The ground-state spin of spins 1/2 on a triangulated polyhedron with 12 vertices

All 12 sites have spin s = 1/2. H = Σ J Sᵢ·Sⱼ over 30 bonds:
J = 3 on 1–5, 1–11, 2–4, 2–11, 2–12, 4–5, 4–6, 5–8, 6–7, 6–8, 7–12, 8–10, 10–11, 10–12
J = 1 on 1–2, 1–4, 2–3, 3–4, 3–6, 3–12, 5–6, 5–9, 5–11, 6–12, 7–8, 7–10, 8–9, 9–10, 9–11, 11–12
Without diagonalizing, which total spin from 0 to 6 has the least energy E(S)? M is the total Sᶻ.

Bounds are rounded outwards (lower ones down, upper ones up). Differences and the percentage come from the printed bounds.

Lieb–Mattis fails on the loop 1–2–4–1, with its 3 antiferromagnetic bonds. A best collinear state turns 2, 5, 6, 10 down and frustrates 10 bonds, for an energy −14.5 + 2×3.5 = −7.5 and |M| = 2. Others tie with it at |M| = 0 and 1. A matrix-product state certifies E(0) ≤ −14.482. Any sector with a lower bound above that is out.

Split H − 6.75M into solvable pieces, whose minima add up to a lower bound. S(A) sums the spins on the sites A, and a ⊗ b → c gives the sizes of two spins and of their sum. M′ is a piece's own M:
  S₁·S₅ − M′ is least at 1/2 ⊗ 1/2 → 0: −0.75 − 1×0 = −0.75; likewise S₁·S₁₁, S₆·S₇ and S₇·S₁₂
  2.5 S₂·S₄ − 2.5M′ is least at 1/2 ⊗ 1/2 → 0: 2.5×(−0.75) − 2.5×0 = −1.875; likewise S₈·S₁₀
  0.25 S₂·S(4,11,12) is least at 1/2 ⊗ 3/2 → 1: 0.25×(−1.25) = −0.3125; likewise S₄·S(2,5,6), S₈·S(5,6,10) and S₁₀·S(8,11,12)
  0.5 S(1,2,11)² − 1.5M′ is least at spin 1/2: 0.5×0.75 − 1.5×(1/2) = −0.375; likewise S(1,4,5)², S(6,7,8)² and S(7,10,12)²
  0.5 S(1,5,11)² − 1.5M′ is least at spin 1/2: 0.5×0.75 − 1.5×(1/2) = −0.375; likewise S(6,7,12)²
  0.5 S(2,3,12)² − 1.5M′ is least at spin 1/2: 0.5×0.75 − 1.5×(1/2) = −0.375; likewise S(3,4,6)², S(5,8,9)² and S(9,10,11)²
  0.25 S(2,11,12)² is least at spin 1/2: 0.25×0.75 = 0.1875; likewise S(4,5,6)², S(5,6,8)² and S(10,11,12)²
  1.25 S(2,10)·S(11,12) − 1.25M′ is least at 1 ⊗ 1 → 0: 1.25×(−2) − 1.25×0 = −2.5; likewise S(4,8)·S(5,6)
Bonds in several pieces get their full J: 3×1 = 3 on 1–5; 2.5 + 2×0.25 = 3 on 2–4; 1.25 + 1 + 0.5 + 0.25 = 3 on 2–11, 2–12; 2×0.5 = 1 on 5–6 (and bonds equivalent by symmetry). The pieces' fields total 3×1.5 + 2×1 = 6.5 on 1, 7; 2.5 + 2×1.5 + 1.25 = 6.75 on 2, 4, 8, 10; 2×1.5 = 3 on 3, 9; 3×1.5 + 1.25 + 1 = 6.75 on 5, 6, 11, 12. The field missing on single spins costs at most 2×0.25×(1/2) + 2×3.75×(1/2) = 4. Subtract the squares' s(s+1) terms, 13.5. The sum is −4×0.75 − 2×1.875 − 4×0.3125 − 4×0.375 − 2×0.375 − 4×0.375 + 4×0.1875 − 2×2.5 − 4 − 13.5 = −33.5, so at M = S, E(S) ≥ −33.5 + 6.75S. That reaches −14.482 at S ≈ 2.82, and excludes S ≥ 3.

A moment bound minimizes ⟨H⟩ requiring only ⟨O†O⟩ ≥ 0 for spin polynomials O of a given degree, and that S² acts as S(S+1) in the moments used. Optimality adds two facts about a sector's lowest state: ⟨[H, Sᵢ·Sⱼ×Sₖ]⟩ = 0, and ⟨[O, [H, O]]⟩ ≥ 0 for O = Σ c Sᵢ·Sⱼ. Certified bounds on E(S) (costs are for S = 0), with a dash where one wasn't run:
S | multiplets | degree 1 (22 moments, <0.1 s) ≥ | degree 2 (427, 0.2 s) ≥ | + optimality (427, 0.5 s) ≥ | trial ≤
0 | 132 | −26.134 | −15.040 | −14.910 | −14.482
1 | 297 | −25.879 | −14.868 | −14.765 | −14.137
2 | 275 | −25.276 | −13.682 | – | –
The spins not listed are already excluded.

Degree 1 removes none; degree 2 removes S = 2; optimality removes none. E(0) is enclosed to 0.428 (3.0% of 14.482). The bounds don't decide between S = 0 and 1. The trial energy for S = 1 is 0.345 above that for 0, and E(1) is enclosed to 0.628.

Uncertified, symmetrized ⟨Sᵢ·Sⱼ⟩ at S = 0 in the last relaxation (trial state in brackets), for one bond of each symmetry class: −0.01 (−0.02) on 1–2, −0.32 (−0.31) on 1–5, −0.04 (−0.02) on 2–3, −0.42 (−0.43) on 2–4, −0.32 (−0.29) on 2–11, −0.31 (−0.30) on 2–12, −0.22 (−0.24) on 3–6, 0.07 (0.04) on 5–6, −0.02 (−0.02) on 5–11.